Two-electron density-matrix bounds for H₂AlF, (10e, 9o)

The model geometry is planar C2v, with these bond lengths in Å: Al–F 1.67; each Al–H 1.58. Angle: H1–Al–H2 126°. H is the Coulomb Hamiltonian of 10 electrons in the 9 natural orbitals of a ¹A₁ CASSCF/cc-pVDZ solution, with 7 inner orbitals (5 a₁, 1 b₁, 1 b₂) kept full. This finite model is defined by its integrals in double precision, and its lower bounds say nothing about the continuum.

Orbitals (C2v labels; main atomic weights; outer means beyond the valence shells):
1 (a₁): σ(Al–H); H 1s 51%, Al 3s 41%
2 (b₂): σ(Al–H); H 1s 58%, Al 3p 37%
3 (b₂): F 2p
4 (b₁): F 2pπ
5 (a₁): on F; F 2p 82%
6 (a₁): σ*(Al–F, Al–H); Al 3s 40%, H 1s 19%, non-valence 29%
7 (b₁), 8 (b₂): outer F p
9 (a₁): σ*(Al–H); Al 3p 30%, H 1s 26%, non-valence 32%

The determinant Φ with occupations |222220000⟩ lies at −342.5757 hartree. E is H's lowest singlet eigenvalue, in millihartree (mEh) from there, and −E will be called the correlation energy. How closely does each positivity condition bound E, and what does it forbid?

Energy bounds are rounded outwards (lower ones down, upper ones up). The gaps and percentages that follow come from the printed numbers, and are rounded down where marked ≥.

⟨H⟩ is linear in the one- and two-electron density matrices (the moments), so its minimum under conditions that every state obeys is a lower bound, here certified in interval arithmetic. The minimizing moments are called the optimum. With annihilators a, occupations n = a†a and their total N, ⟨B†B⟩ ≥ 0 for any linear combination B of monomials aa (D), a†a† (Q) or a†a (G). For aaa (T1) or a†aa (T2), the three-electron terms cancel in ⟨B†B + BB†⟩ ≥ 0. The moments are spin-invariant, and obey the sum rules ⟨X(N − 10)⟩ = ⟨XS_z⟩ = 0 for X = 1 or a†a. So the 10 electrons form 15 singlet and 30 triplet pairs, and the 8 holes 10 and 18. The 534 distinct moments fill blocks of these sizes.
operators | A₁ | A₂ | B₁ | B₂
D, Q, spin 0 | 19 | 6 | 8 | 12
D, Q, spin 1 | 10 | 6 | 8 | 12
G, spin 0 | 29 | 12 | 16 | 24
G, spin 1 | 29 | 12 | 16 | 24
T1, spin 1/2 | 72 | 48 | 52 | 68
T1, spin 3/2 | 20 | 24 | 18 | 22
T2, spin 1/2 | 220 | 144 | 158 | 207
T2, spin 3/2 | 92 | 72 | 70 | 90

H couples Φ by V = 269 mEh to a function with occupations |221120110⟩ that lies Δ = 2792 above it, so those two alone reach about Δ/2 − √(V² + Δ²/4) = −26. Full CI (1,408 ¹A₁ functions) gives a state Ψ with the leading weights |222220000⟩ 0.963, |221120110⟩ 0.0054, |222111100⟩ 0.0045, |221211010⟩ 0.0040, |222020200⟩ 0.0036, |220220020⟩ 0.0029 and occupations 1.995, 1.989, 1.981, 1.980, 1.980, 0.023, 0.020, 0.018, 0.014. Ψ proves E ≤ −108.465 and is numerically exact, so a lower bound's gap to that is its own slack. Among cheaper upper bounds, CISD (73 functions) gives −103.9, CISDT (289 functions) gives −104.5 and CISDTQ (737 functions) gives −108.359.

In the ladder, Pauli caps each spin orbital at one electron. An eigenvalue is the least value of a condition's mean square over B with coefficients of norm 1, and the last column has those below −10⁻⁵ of the next two conditions, at each optimum.
conditions | E ≥ | gap | gap over −E | seconds | eigenvalues
D | −9686 | 9577.535 | 8830% | 0.1 | Q −3.9, G −20
D+Pauli | −8676 | 8567.535 | 7899% | 0.1 | Q −1.0, G −7.7
DQ | −612 | 503.535 | 464% | 0.1 | G −0.85, T1 −0.17
DG | −121.41 | 12.945 | 12% | 0.2 | Q −0.019, T1 −0.015
DQG | −111.99 | 3.525 | 3.2% | 0.2 | T1 −0.0027, T2 −0.0047
DQG+T1 | −110.345 | 1.880 | 1.7% | 0.6 | T2 −0.00077
DQG+T2 | −108.699 | 0.234 | 0.22% | 3.8 | –
DQG+T1+T2 | −108.699 | 0.234 | 0.22% | 5.2 | –

D alone lets orbital 1 [σ(Al–H)] hold 4.68 electrons, and Pauli closes 11% of the D gap.

The D+Pauli optimum violates Q, for example on orbitals 1, 2 [σ(Al–H)]. For B = a†₁↑a†₂↓, B†B = (1−n₁↑)(1−n₂↓) = 1 − n₁↑ − n₂↓ + n₁↑n₂↓ has the rounded mean 0.000 in Ψ, but −0.927 in that optimum. In all, Q closes 94% of the D+Pauli gap. Imposing this inequality alone gives E ≥ −8203, or 5.9% of the gain from Q. All of Q on these 2 orbitals gives E ≥ −7662, or 13% of that gain.

The DQ optimum violates G, for example on orbitals 3 [F 2p], 4 [F 2pπ] and 7, 8 [outer F p]. Take B₁ = a†₇↓a₄↓, B₂ = a†₈↓a₃↓ and B₃ = a†₄↑a₇↑.
rounded mean of | Ψ | DQ
B₁†B₁ = n₄↓(1−n₇↓) = n₄↓ − n₄↓n₇↓ | 0.990 | 0.929
B₂†B₂ = n₃↓(1−n₈↓) = n₃↓ − n₃↓n₈↓ | 0.990 | 0.927
B₃†B₃ = (1−n₄↑)n₇↑ = n₇↑ − n₄↑n₇↑ | 0.009 | 0.071
B₁†B₂ = a†₄↓a₇↓a†₈↓a₃↓ = −a†₄↓a†₈↓a₇↓a₃↓ | 0.007 | 0.003
B₁†B₃ = a†₄↓a₇↓a†₄↑a₇↑ = a†₄↑a†₄↓a₇↓a₇↑ | −0.061 | −0.267
B₂†B₃ = a†₃↓a₈↓a†₄↑a₇↑ = −a†₃↓a†₄↑a₈↓a₇↑ | −0.041 | −0.246
For B = B₁ + B₂ + 3B₃, the last column gives ⟨B†B⟩ = 0.929 + 0.927 + 9×0.071 + 2×0.003 − 6×0.267 − 6×0.246 = −0.577, against 1.463 in Ψ. In all, G closes 99.3% of the DQ gap. Imposing this 3×3 block alone gives E ≥ −604, or 1.6% of the gain from G. All of G on these 4 orbitals gives E ≥ −562, or 10% of that gain.

The DG optimum violates Q, for example on orbitals 4 [F 2pπ] and 7 [outer F p]. Take B₁ = a†₇↑a†₇↓ and B₂ = a†₄↑a†₄↓.
rounded mean of | Ψ | DG
B₁†B₁ = (1−n₇↑)(1−n₇↓) = 1 − n₇↑ − n₇↓ + n₇↑n₇↓ | 0.984 | 0.986
B₂†B₂ = (1−n₄↑)(1−n₄↓) = 1 − n₄↑ − n₄↓ + n₄↑n₄↓ | 0.004 | 0.002
B₁†B₂ = a₇↓a₇↑a†₄↑a†₄↓ = a†₄↑a†₄↓a₇↓a₇↑ | −0.061 | −0.071
In the last column the cross term's size exceeds the Cauchy–Schwarz limit √(0.986×0.002) = 0.044. For B = B₁ + 10B₂, ⟨B†B⟩ = 0.986 + 100×0.002 − 20×0.071 = −0.234, against 0.164 in Ψ. In all, Q closes 73% of the DG gap. Imposing this 2×2 block alone gives E ≥ −121.08, or 3.5% of the gain from Q. All of Q on these 2 orbitals gives E ≥ −121.08, or 3.5% of that gain.

The DQG optimum violates T1, for example on orbitals 3 [F 2p], 5 [on F], 6 [σ*(Al–F, Al–H)] and 9 [σ*(Al–H)]. Take B₁ = a₆↑a₅↑a₃↓ and B₂ = a₉↑a₅↑a₃↓ (braces are anticommutators).
rounded mean of | Ψ | DQG
{B₁†, B₁} = n₃↓n₅↑n₆↑ + (1−n₃↓)(1−n₅↑)(1−n₆↑) = 1 − n₃↓ − n₅↑ − n₆↑ + n₃↓n₅↑ + n₃↓n₆↑ + n₅↑n₆↑ | 0.0042 | 0.0046
{B₂†, B₂} = n₃↓n₅↑n₉↑ + (1−n₃↓)(1−n₅↑)(1−n₉↑) | 0.0059 | 0.0030
{B₁†, B₂} = [n₃↓n₅↑ − (1−n₃↓)(1−n₅↑)]a†₆↑a₉↑ = −(1 − n₃↓ − n₅↑)a†₆↑a₉↑ | 0.0043 | 0.0043
In the last column the cross term's size exceeds the Cauchy–Schwarz limit √(0.0046×0.0030) = 0.0037. For B = B₁ − B₂, ⟨B†B + BB†⟩ = 0.0046 + 0.0030 − 2×0.0043 = −0.0010, against 0.0015 in Ψ. In all, T1 closes 47% of the DQG gap. Imposing this 2×2 block alone gains next to nothing. All of T1 on these 4 orbitals gives E ≥ −111.96, or 1.8% of the gain from T1.

The DQG optimum violates T2, for example on orbitals 1 [σ(Al–H)], 4 [F 2pπ] and 7 [outer F p]. Take B₁ = a†₁↓a₇↓a₇↑ and B₂ = a†₁↓a₄↓a₄↑.
rounded mean of | Ψ | DQG
{B₁†, B₁} = (1−n₁↓)n₇↑n₇↓ + n₁↓(1−n₇↑)(1−n₇↓) = n₁↓ − n₁↓n₇↑ − n₁↓n₇↓ + n₇↑n₇↓ | 0.9818 | 0.9855
{B₂†, B₂} = (1−n₁↓)n₄↑n₄↓ + n₁↓(1−n₄↑)(1−n₄↓) | 0.0065 | 0.0029
{B₁†, B₂} = [(1−n₁↓) + n₁↓]a†₇↑a†₇↓a₄↓a₄↑ = a†₇↑a†₇↓a₄↓a₄↑ | −0.0609 | −0.0622
In the last column the cross term's size exceeds the Cauchy–Schwarz limit √(0.9855×0.0029) = 0.0535. For B = B₁ + 13B₂, ⟨B†B + BB†⟩ = 0.9855 + 169×0.0029 − 26×0.0622 = −0.1416, against 0.4969 in Ψ. In all, T2 closes 93% of the DQG gap. Imposing this 2×2 block alone gains next to nothing. All of T2 on these 3 orbitals gains next to nothing.

The DQG+T1 optimum violates T2, for example on orbitals 1, 2 [σ(Al–H)], 3 [F 2p] and 5 [on F]. Take B₁ = a†₂↓a₅↑a₁↑, B₂ = a†₁↓a₅↑a₂↑, B₃ = a†₂↓a₃↑a₂↑ and B₄ = a†₁↓a₃↑a₁↑.
rounded mean of | Ψ | DQG+T1
{B₁†, B₁} = n₁↑(1−n₂↓)n₅↑ + (1−n₁↑)n₂↓(1−n₅↑) = n₂↓ − n₁↑n₂↓ + n₁↑n₅↑ − n₂↓n₅↑ | 0.005508 | 0.005676
{B₂†, B₂} = (1−n₁↓)n₂↑n₅↑ + n₁↓(1−n₂↑)(1−n₅↑) | 0.002379 | 0.002295
{B₃†, B₃} = n₂↑(1−n₂↓)n₃↑ + (1−n₂↑)n₂↓(1−n₃↑) | 0.000326 | 0.000352
{B₄†, B₄} = n₁↑(1−n₁↓)n₃↑ + (1−n₁↑)n₁↓(1−n₃↑) | 0.000242 | 0.000277
{B₁†, B₂} = −[n₅↑ + (1−n₅↑)]a†₁↑a†₁↓a₂↓a₂↑ = −a†₁↑a†₁↓a₂↓a₂↑ | −0.003294 | −0.003337
{B₁†, B₃} = [(1−n₂↓) + n₂↓]a†₁↑a†₅↑a₃↑a₂↑ = a†₁↑a†₅↑a₃↑a₂↑ | −0.000003 | −0.000096
{B₁†, B₄} = −[n₁↑ + (1−n₁↑)]a†₁↓a†₅↑a₃↑a₂↓ = −a†₁↓a†₅↑a₃↑a₂↓ | −0.000229 | −0.000180
{B₂†, B₃} = −[n₂↑ + (1−n₂↑)]a†₂↓a†₅↑a₃↑a₁↓ = −a†₂↓a†₅↑a₃↑a₁↓ | −0.000022 | 0.000076
{B₂†, B₄} = [(1−n₁↓) + n₁↓]a†₂↑a†₅↑a₃↑a₁↑ = a†₂↑a†₅↑a₃↑a₁↑ | 0.000000 | −0.000197
{B₃†, B₄} = [n₃↑ + (1−n₃↑)]a†₁↓a†₂↑a₂↓a₁↑ = a†₁↓a†₂↑a₂↓a₁↑ | −0.000107 | −0.000209
For B = 2B₁ + 3B₂ + 2B₃ + 4B₄, the last column gives ⟨B†B + BB†⟩ = 4×0.005676 + 9×0.002295 + 4×0.000352 + 16×0.000277 − 12×0.003337 − 8×0.000096 − 16×0.000180 + 12×0.000076 − 24×0.000197 − 16×0.000209 = −0.001653, against 0.003427 in Ψ. In all, T2 closes 88% of the DQG+T1 gap. Imposing this 4×4 block alone gains next to nothing. All of T2 on these 4 orbitals gives E ≥ −110.340, or 0.3% of the gain from T2.

The optima's moments, here and above, are uncertified. In this selection, n with no arrow counts both spins, and S is an orbital's spin.
rounded mean of | Ψ | DQG+T1+T2 | DQG+T1 | DQG | DQ
n₁ | 1.995 | 1.995 | 1.995 | 1.994 | 1.984
n₂ | 1.989 | 1.989 | 1.988 | 1.987 | 1.964
n₃ | 1.981 | 1.981 | 1.980 | 1.980 | 1.858
n₄ | 1.980 | 1.980 | 1.979 | 1.979 | 1.858
n₅ | 1.980 | 1.980 | 1.979 | 1.979 | 1.855
n₆ | 0.023 | 0.023 | 0.025 | 0.026 | 0.139
n₇ | 0.020 | 0.020 | 0.021 | 0.021 | 0.142
n₈ | 0.018 | 0.019 | 0.019 | 0.020 | 0.143
n₉ | 0.014 | 0.014 | 0.014 | 0.015 | 0.057
a†₇↑a†₇↓a₄↓a₄↑ | −0.061 | −0.061 | −0.062 | −0.062 | −0.267
a†₈↑a†₈↓a₃↓a₃↑ | −0.055 | −0.055 | −0.057 | −0.058 | −0.238
a†₆↑a†₆↓a₅↓a₅↑ | −0.050 | −0.050 | −0.051 | −0.052 | −0.207
S₄·S₇ | −0.008 | −0.008 | −0.008 | −0.008 | −0.001
S₃·S₈ | −0.007 | −0.007 | −0.008 | −0.008 | −0.001

So −108.699 ≤ E ≤ −108.465. CISD provably holds at least 103.9/111.99 ≥ 92.7% of the correlation energy by DQG, and 103.9/108.699 ≥ 95.5% by DQG+T1+T2.